Bounds on the charge gap of a C₁₁H₁₁ radical with one pentagon in the extended Hubbard model

The molecule is C₁₁H₁₁, with the SMILES [CH2]C(=C)C1=C(C=C)C(=C)C=C1. Its 11 carbons, numbered in that order, have one π orbital each, and the 11 bonds are 1–2–3, 4–5–6–7, 8–9, 10–11, 2–4, 4–11, 5–8 and 8–10. The Hamiltonian is H = −t Σ hᵢⱼ + U Σ nᵢ↑nᵢ↓ + V Σ (nᵢ − 1)(nⱼ − 1), where hᵢⱼ = Σσ (c†ᵢσ cⱼσ + h.c.) hops along a bond. Here t = 1, U = 4 and V = 1 on the bonds, so energies are in units of t.

E(N) is the lowest energy of this finite lattice model with N π electrons and any spin. We bound Δ = E(12) + E(10) − 2E(11), the model's ionization energy less its electron affinity.

Bounds are rounded outwards (lower ones down, upper ones up). Differences and percentages come from the printed numbers.

The Hückel levels are −2.3643, −1.6512, −1.2856, −0.8694, −0.4068, 0, 0.2167, 0.9344, 1.3419, 1.8876 and 2.1967, so 11 free electrons leave an open shell, with one in the orbital at 0. Atom by atom, the frontier orbital is (0.71, 0, −0.71, 0, 0, 0, 0, 0, 0, 0, 0) at 0. The interaction alone is least for occupations such as 11111111110, 11111111111 and 21111111111, with 10, 11 and 12 electrons.

energy | N = 10 | N = 11 | N = 12 | second difference
free electrons | −13.1546 | −13.1546 | −13.1546 | 0.0000
least interaction energy | 0 | 0 | 4 | 4
best determinant found (upper bounds) | −7.053 | −5.906 | −3.301 | 1.458
Lanczos vector (upper bounds) | −8.167 | −7.036 | −4.401 | 1.504

The Lanczos vectors have spins 1, 1/2 and 1. To prove Δ > 0, lower bounds on E(10) and E(12) must add up to more than 2×(−7.036) = −14.072. For each N we minimize ⟨H⟩ over moments for which ⟨A†B⟩ is a positive semidefinite matrix and ⟨A†(Σnᵢ − N)⟩ = 0, averaging over the symmetry (1↔3), and verify the dual solution in interval arithmetic. For N = 11 every multiplet has a member with total Sᶻ = ½, so that is fixed too. Rung 0 draws A and B from 1, cᵢσ, nᵢ, nᵢ↑nᵢ↓, cᵢ↑cᵢ↓ and the spins Sᵢ, and each later rung adds a family, all together with adjoints, spin-rotated images and i ↔ j.

rung | added | most moments | seconds | E(10) ≥ | E(11) ≥ | E(12) ≥ | Δ ≥ | Δ ≤
0 | – | 625 | 1.1 | −13.546 | −13.024 | −9.715 | −9.189 | 13.480
1 | nᵢ↓cᵢ↑ on the 11 atoms | 899 | 1.9 | −10.825 | −9.297 | −6.951 | −3.704 | 6.026
2 | c†ᵢσ cⱼσ′ and cᵢσ cⱼσ′ on the 11 bonds | 2395 | 17 | −9.468 | −8.006 | −5.550 | −0.946 | 3.444
3 | Sᶻᵢcⱼ↑ + S⁻ᵢcⱼ↓ on the 11 bonds | 3301 | 35 | −9.051 | −7.593 | −5.164 | −0.143 | 2.618

No rung decides the sign of Δ, which the trial states put at 1.504. The last brackets on the three energies are 0.884, 0.557 and 0.763 wide, which makes that on Δ 2.761 wide, or 184% of the trial states' |Δ|.

Rung 2 gives these bounds when it is told less about the sector.

rung 2 with | E(10) ≥ | E(11) ≥ | E(12) ≥ | Δ ≥ | Δ ≤
no condition on Sᶻ | −9.468 | −8.052 | −5.550 | −0.946 | 3.536
only ⟨Σnᵢ⟩ = N | −9.468 | −8.052 | −5.551 | −0.947 | 3.536

These are some of the last rung's uncertified moments, with the symmetry-averaged trial states' in brackets.

moment | N = 10 | N = 11 | N = 12
⟨n₁⟩ | 0.905 (0.951) | 0.998 (1.000) | 1.084 (1.040)
⟨n₂⟩ | 0.913 (0.964) | 0.995 (0.999) | 1.070 (1.014)
⟨n₄⟩ | 0.914 (0.846) | 1.009 (1.004) | 1.108 (1.160)
⟨n₅⟩ | 0.899 (0.839) | 1.014 (1.021) | 1.121 (1.169)
⟨n₆⟩ | 0.918 (0.926) | 0.996 (0.999) | 1.060 (1.026)
⟨n₇⟩ | 0.914 (0.887) | 1.002 (1.005) | 1.084 (1.083)
⟨n₈⟩ | 0.933 (0.960) | 0.988 (0.979) | 1.083 (1.104)
Σ⟨nᵢ↑nᵢ↓⟩ | 0.941 (1.060) | 1.289 (1.307) | 1.954 (2.061)

For other values of V rung 2 gives:

V | E(10) | E(11) | E(12) | Δ ≥ | trial Δ | Δ ≤
0 | [−8.292, −7.184] | [−6.945, −5.997] | [−4.389, −3.409] | −0.687 | 1.401 | 3.297
0.5 | [−8.823, −7.623] | [−7.430, −6.475] | [−4.913, −3.854] | −0.786 | 1.473 | 3.383
2 | [−11.383, −9.817] | [−9.782, −8.583] | [−7.422, −6.007] | −1.639 | 1.342 | 3.740
4 | [−23.014, −20.936] | [−20.963, −19.394] | [−19.014, −16.936] | −3.240 | 0.916 | 4.054